Density-matrix bounds for thioacetone (C₃H₆S) as its C–C bonds stretch, (8e, 8o)

The model geometry is C2v, with these bond lengths in Å: C1–C2, C2–C3 1.49; C2–S 1.62; C1–H1, C1–H3, C3–H5, C3–H6 1.09; C1–H2, C3–H4 1.09. Angles: C3–C2–C1 117°, H2–C1–C2 111°, H1–C1–C2 110°. Dihedrals: H1–C1–C2–C3 −59°, C3–C2–C1–H2 180°, S–C2–C1–H2 0°. From there C1–C2 and C2–C3 are set to r = 1.3, 1.49, 1.8, 2.2, 2.5, 3 and 3.7 Å, the pieces moving rigidly. At each point H is the Coulomb Hamiltonian of 8 electrons in the 8 natural orbitals of a ¹A₁ CASSCF/6-31G solution, with 16 inner orbitals (8 a₁, 1 a₂, 2 b₁, 5 b₂) kept full. This finite model is defined by its integrals in double precision, and its lower bounds say nothing about the continuum.

Orbitals at 1.49 Å (C2v labels; main atomic weights):
1 (a₁): σ(C–C); C1/C3 2p 42%, C2 2s 41%
2 (b₂): σ(C–C); C2 2p 49%, C1/C3 2p 42%
3 (a₁): σ(C2–S); S 3p 50%, C2 2p 38%
4 (b₁): π(C2–S); S 3p 61%, C2 2p 38%
5 (b₁): π*(C2–S); C2 2p 57%, S 3p 38%
6 (a₁): σ*(C2–S); S 3p 42%, C2 2p 23%, C2 2s 21%
7 (a₁): σ*(C–C); C1/C3 2p 37%, C2 2s 26%, C2 2p 21%
8 (b₂): σ*(C–C); C2 2p 44%, C1/C3 2p 35%

E(r) is H's lowest singlet eigenvalue, in millihartree (mEh) from −514.511 hartree. The correlation energy will mean its depth below the restricted Hartree–Fock solution of H that is reached from Φ, the closed-shell determinant of these orbitals with most weight in that state. How do the lower bounds hold up along this path, and do MP2 or coupled cluster fall below them?

Energy bounds are rounded outwards (lower ones down, upper ones up), and MP2, CCSD and CCSD(T) energies towards E. The bounds' gaps, and the percentages that follow, come from the printed numbers.

⟨H⟩ is linear in the one- and two-electron density matrices (the moments), so its minimum under conditions that every state obeys is a lower bound, here certified in interval arithmetic. The minimizing moments are called the optimum. With annihilators a, occupations n = a†a and their total N, ⟨B†B⟩ ≥ 0 for any linear combination B of monomials aa (D), a†a† (Q) or a†a (G). For aaa (T1) or a†aa (T2), the three-electron terms cancel in ⟨B†B + BB†⟩ ≥ 0. The moments are spin-invariant, and obey the sum rules ⟨X(N − 8)⟩ = ⟨XS_z⟩ = 0 for X = 1 or a†a.

Full CI gives the trial state Ψ (¹A₁), which is numerically exact, so the gaps below are the lower bounds' own slack.
r | natural occupations | weight of Φ | correlation energy | E ≤
1.3 Å | 1.99 1.99 1.97 1.93 0.07 0.03 0.01 0.01 | 0.94 | 89.4 | −16.695
1.49 Å | 1.98 1.98 1.97 1.92 0.08 0.03 0.02 0.02 | 0.93 | 104 | −105.545
1.8 Å | 1.97 1.96 1.95 1.91 0.09 0.05 0.04 0.03 | 0.90 | 128 | −62.602
2.2 Å | 1.97 1.90 1.90 1.86 0.15 0.11 0.09 0.03 | 0.83 | 160 | 49.933
2.5 Å | 1.97 1.90 1.85 1.64 0.36 0.14 0.11 0.03 | 0.71 | 192 | 112.36
3 Å | 1.97 1.94 1.92 1.09 0.91 0.09 0.05 0.03 | 0.50 | 273 | 138.971
3.7 Å | 1.97 1.95 1.93 1.01 0.99 0.09 0.03 0.03 | 0.47 | 322 | 137.048

Lower bounds, with each gap as a share of the correlation energy:
r | DQ | DQG | DQG+T1 | DQG+T1+T2
1.3 Å | −418 (449%) | −28.86 (14%) | −20.25 (4.0%) | −17.033 (0.38%)
1.49 Å | −613 (488%) | −122.05 (16%) | −110.01 (4.3%) | −106.028 (0.46%)
1.8 Å | −776 (557%) | −85.9 (18%) | −69.09 (5.1%) | −63.481 (0.69%)
2.2 Å | −1006 (660%) | 19.9 (19%) | 39.97 (6.2%) | 48.235 (1.1%)
2.5 Å | −1038 (599%) | 79.0 (17%) | 99.57 (6.7%) | 110.18 (1.1%)
3 Å | −1069 (442%) | 118.6 (7.5%) | 131.08 (2.9%) | 137.975 (0.36%)
3.7 Å | −1100 (384%) | 125.02 (3.7%) | 132.98 (1.3%) | 136.639 (0.13%)
mean seconds | 0.06 | 0.1 | 0.3 | 1.5

Next is the DQG optimum, uncertified. An eigenvalue is the least value of a condition's mean square over B with coefficients of norm 1 (– if above −10⁻⁵).
r | DQG gap | largest difference from Ψ's occupations | T1 eigenvalue | T2 eigenvalue | gap closed by T1
1.3 Å | 12.165 | 0.0075 | −0.0061 | −0.0090 | 71%
1.49 Å | 16.505 | 0.0094 | −0.0092 | −0.013 | 73%
1.8 Å | 23.298 | 0.014 | −0.016 | −0.024 | 72%
2.2 Å | 30.033 | 0.019 | −0.024 | −0.035 | 67%
2.5 Å | 33.36 | 0.026 | −0.029 | −0.044 | 62%
3 Å | 20.371 | 0.089 | −0.025 | −0.040 | 61%
3.7 Å | 12.028 | 0.056 | −0.018 | −0.029 | 66%

At 1.49 Å, Ψ has the leading weights |22220000⟩ 0.928, |22202000⟩ 0.029, |22111100⟩ 0.012 (digits are occupations of that point's natural orbitals, in order). The DQG optimum violates T1, for example on orbitals 1 [σ(C–C)], 4 [π(C2–S)], 5 [π*(C2–S)] and 7, 8 [σ*(C–C)]. Take B₁ = a₈↓a₇↑a₄↑ and B₂ = a₈↓a₅↑a₁↑ (braces are anticommutators).
rounded mean of | Ψ | DQG
{B₁†, B₁} = n₄↑n₇↑n₈↓ + (1−n₄↑)(1−n₇↑)(1−n₈↓) = 1 − n₄↑ − n₇↑ − n₈↓ + n₄↑n₇↑ + n₄↑n₈↓ + n₇↑n₈↓ | 0.0410 | 0.0460
{B₂†, B₂} = n₁↑n₅↑n₈↓ + (1−n₁↑)(1−n₅↑)(1−n₈↓) | 0.0062 | −0.0002
{B₁†, B₂} = [n₈↓ + (1−n₈↓)]a†₄↑a†₇↑a₅↑a₁↑ = a†₄↑a†₇↑a₅↑a₁↑ | 0.0088 | 0.0111
The last column's −0.0002 for B₂ is already impossible, and the cross term makes it worse. For B = B₁ − 3B₂, ⟨B†B + BB†⟩ = 0.0460 − 9×0.0002 − 6×0.0111 = −0.0224, against 0.0440 in Ψ. Alone, this 2×2 block gives E ≥ −121.90, closing 0.9% of the gap.

That optimum also violates T2, for example on orbitals 1, 2 [σ(C–C)], 4 [π(C2–S)], 5 [π*(C2–S)] and 7 [σ*(C–C)]. Take B₁ = a†₂↓a₇↑a₄↑ and B₂ = a†₂↓a₅↑a₁↑.
rounded mean of | Ψ | DQG
{B₁†, B₁} = (1−n₂↓)n₄↑n₇↑ + n₂↓(1−n₄↑)(1−n₇↑) = n₂↓ − n₂↓n₄↑ − n₂↓n₇↑ + n₄↑n₇↑ | 0.0412 | 0.0461
{B₂†, B₂} = n₁↑(1−n₂↓)n₅↑ + (1−n₁↑)n₂↓(1−n₅↑) | 0.0056 | 0.0001
{B₁†, B₂} = [(1−n₂↓) + n₂↓]a†₄↑a†₇↑a₅↑a₁↑ = a†₄↑a†₇↑a₅↑a₁↑ | 0.0088 | 0.0111
In the last column the cross term's size exceeds the Cauchy–Schwarz limit √(0.0461×0.0001) = 0.0021. For B = B₁ − 3B₂, ⟨B†B + BB†⟩ = 0.0461 + 9×0.0001 − 6×0.0111 = −0.0196, against 0.0388 in Ψ. Alone, this 2×2 block gives E ≥ −121.98, closing 0.4% of the gap.

At 2.5 Å, where the DQG gap is largest in mEh, Ψ has the leading weights |22220000⟩ 0.708, |22202000⟩ 0.109, |22111100⟩ 0.072. The DQG optimum violates T1, for example on orbitals 2 [π(C2–S)], 3 [σ(C–C)], 5 [σ*(C–C)] and 7 [π*(C2–S)]. Take B₁ = a₇↓a₇↑a₅↑ and B₂ = a₇↑a₃↓a₂↑.
rounded mean of | Ψ | DQG
{B₁†, B₁} = n₅↑n₇↑n₇↓ + (1−n₅↑)(1−n₇↑)(1−n₇↓) = 1 − n₅↑ − n₇↑ − n₇↓ + n₅↑n₇↑ + n₅↑n₇↓ + n₇↑n₇↓ | 0.773 | 0.786
{B₂†, B₂} = n₂↑n₃↓n₇↑ + (1−n₂↑)(1−n₃↓)(1−n₇↑) | 0.008 | −0.002
{B₁†, B₂} = −[n₇↑ + (1−n₇↑)]a†₅↑a†₇↓a₃↓a₂↑ = −a†₅↑a†₇↓a₃↓a₂↑ | −0.041 | −0.073
The last column's −0.002 for B₂ is already impossible, and the cross term makes it worse. For B = B₁ + 7B₂, ⟨B†B + BB†⟩ = 0.786 − 49×0.002 − 14×0.073 = −0.334, against 0.591 in Ψ. Alone, this 2×2 block gives E ≥ 79.2, closing 0.6% of the gap.

That optimum also violates T2, for example on orbitals 3, 4 [σ(C–C)] and 7 [π*(C2–S)]. Take B₁ = a†₃↓a₇↓a₄↑ and B₂ = a†₄↓a₇↓a₃↑.
rounded mean of | Ψ | DQG
{B₁†, B₁} = (1−n₃↓)n₄↑n₇↓ + n₃↓(1−n₄↑)(1−n₇↓) = n₃↓ − n₃↓n₄↑ − n₃↓n₇↓ + n₄↑n₇↓ | 0.132 | 0.154
{B₂†, B₂} = n₃↑(1−n₄↓)n₇↓ + (1−n₃↑)n₄↓(1−n₇↓) | 0.029 | 0.005
{B₁†, B₂} = −[n₇↓ + (1−n₇↓)]a†₄↑a†₄↓a₃↓a₃↑ = −a†₄↑a†₄↓a₃↓a₃↑ | −0.040 | −0.053
In the last column the cross term's size exceeds the Cauchy–Schwarz limit √(0.154×0.005) = 0.028. For B = B₁ + 2B₂, ⟨B†B + BB†⟩ = 0.154 + 4×0.005 − 4×0.053 = −0.038, against 0.088 in Ψ. Alone, this 2×2 block gains next to nothing.

At 3.7 Å, Ψ has the leading weights |22220000⟩ 0.467, |22202000⟩ 0.459, |22020200⟩ 0.013. The DQG optimum violates T1, for example on orbitals 3 [π(C2–S)], 4, 5 [nonbonding] and 6 [π*(C2–S)]. Take B₁ = a₆↑a₄↑a₃↓ and B₂ = a₅↓a₅↑a₄↑.
rounded mean of | Ψ | DQG
{B₁†, B₁} = n₃↓n₄↑n₆↑ + (1−n₃↓)(1−n₄↑)(1−n₆↑) = 1 − n₃↓ − n₄↑ − n₆↑ + n₃↓n₄↑ + n₃↓n₆↑ + n₄↑n₆↑ | 0.012 | 0.006
{B₂†, B₂} = n₄↑n₅↑n₅↓ + (1−n₄↑)(1−n₅↑)(1−n₅↓) | 0.000 | 0.001
{B₁†, B₂} = −[n₄↑ + (1−n₄↑)]a†₃↓a†₆↑a₅↓a₅↑ = −a†₃↓a†₆↑a₅↓a₅↑ | 0.000 | −0.015
In the last column the cross term's size exceeds the Cauchy–Schwarz limit √(0.006×0.001) = 0.002. For B = B₁ + B₂, ⟨B†B + BB†⟩ = 0.006 + 0.001 − 2×0.015 = −0.023, against 0.012 in Ψ. Alone, this 2×2 block gains next to nothing.

MP2, CCSD (iterated from the CISD amplitudes) and CCSD(T) are floating-point values for the same H, on the restricted Hartree–Fock solution that Φ relaxes to. A value below a lower bound is marked with the first rung that shows it. Unmarked values lie above E.
r | HOMO–LUMO gap (hartree) | MP2 | CCSD | CCSD(T)
1.3 Å | 0.56 | −3.0 | −15.30 | −16.28
1.49 Å | 0.54 | −88.6 | −103.77 | −105.03
1.8 Å | 0.53 | −38.9 | −60.0 | −61.86
2.2 Å | 0.48 | 89.6 | 55.1 | 51.40
2.5 Å | 0.32 | 175.3 | 121.2 | 114.4
3 Å | 0.16 | 222.6 | 142.1 | 136.6 < DQG+T1+T2
3.7 Å | 0.10 | 87.9 < DQG | 139.6 | 137.26
CCSD(T) is below this H's exact energy at 3 Å, by at least 137.975 − 136.6 = 1.375 mEh (0.50% of the correlation energy). MP2 is below this H's exact energy at 3.7 Å, by at least 136.639 − 87.9 = 48.739 mEh (15% of the correlation energy).

One point's lower bound and another's upper bound enclose E(3.7 Å) − E(1.49 Å), which the trial energies put at 242.593.
conditions | at least | at most | width over that
DQG | 125.02 − (−105.545) = 230.565 | 137.048 − (−122.05) = 259.098 | 12%
DQG+T1 | 132.98 − (−105.545) = 238.525 | 137.048 − (−110.01) = 247.058 | 3.5%
DQG+T1+T2 | 136.639 − (−105.545) = 242.184 | 137.048 − (−106.028) = 243.076 | 0.37%
DQG proves that 1.49 Å is the lowest of these points in this orbital space, whereas DQ cannot rule out 1.3 Å, 1.8 Å, 2.2 Å, 2.5 Å, 3 Å or 3.7 Å.